A wire with five sharp bends

A hard-walled strip of width 1 has mitred corners. Its centre line comes from infinity, turns 150° left at A, runs 3, turns 90° right at B, runs 3, turns 120° left at C, runs 2, turns 90° right at D, runs 1.5, turns 90° right at E, and goes on for ever. Bound the eigenvalues λₙ of −∇² below the continuum's edge π².

Bounds are rounded outwards (lower ones down, upper ones up), and the sector's radius is rounded down. Gaps and binding energies come from the printed numbers.

A 30° sector of radius 3.863 fits into the outer corner at A, out to the inner corner. The first zero of J₆ is below 9.937, so λ₁ ≤ (9.937/3.863)² ≤ 6.618, which is already below the edge.

Let the two leads start 1/4 beyond the first and last inner corners. Cut each lead off. A hard wall at the cut raises the levels. A Robin wall with the coefficient κ = √(t − ε), where t is that lead's threshold, can only lower any level that lies below the energy ε. With ε at the edge, finite elements (Lehmann–Goerisch from below, Ritz from above) bracket the count:

lead kept, in widths | Robin levels ≥ | hard levels ≤ | count | time
0 | 5.643, 7.804, 8.565, 9.315, 10.37 | 6.012, 7.830, 9.261, 9.461, 11.15 | 4 | 0.6 s
1/2 | 5.793, 7.816, 8.779, 9.318, 10.26 | 5.850, 7.824, 9.067, 9.346, 10.85 | 4 | 0.6 s
3/2 | 5.816, 7.819, 8.886, 9.323, 10.11 | 5.826, 7.822, 8.929, 9.332, 10.54 | 4 | 0.4 s

Putting ε at each level gives the lower bounds below, and trial tails that decay at the rate κ give the upper ones. Binding is the edge minus the upper bound.

n | κ | lower | upper | binding/edge | gap/binding
1 | 2.01 | 5.8166 | 5.8236 | 41.0% | 0.17%
2 | 1.431 | 7.82015 | 7.82092 | 20.8% | 0.038%
3 | 0.9803 | 8.90700 | 8.90800 | 9.74% | 0.10%
4 | 0.7352 | 9.3244 | 9.3286 | 5.48% | 0.78%

So exactly four levels lie below the edge. By the same method, a lone bend has its lowest level in [9.1690, 9.1702] at 90°, [7.9131, 7.9186] at 120° and [5.8233, 5.8309] at 150°. So by the upper bounds λ₁ binds 1.00 times as strongly as the sharpest bend alone. The table gives the trial probabilities (uncertified).

n | AB | BC | CD | DE | both ends
1 | 50.1% | 0.2% | <0.1% | <0.1% | 49.7%
2 | 0.2% | 43.7% | 50.3% | 5.1% | 0.7%
3 | 1.0% | 8.8% | 11.9% | 46.5% | 31.8%
4 | 45.8% | 45.2% | 1.8% | 1.1% | 6.1%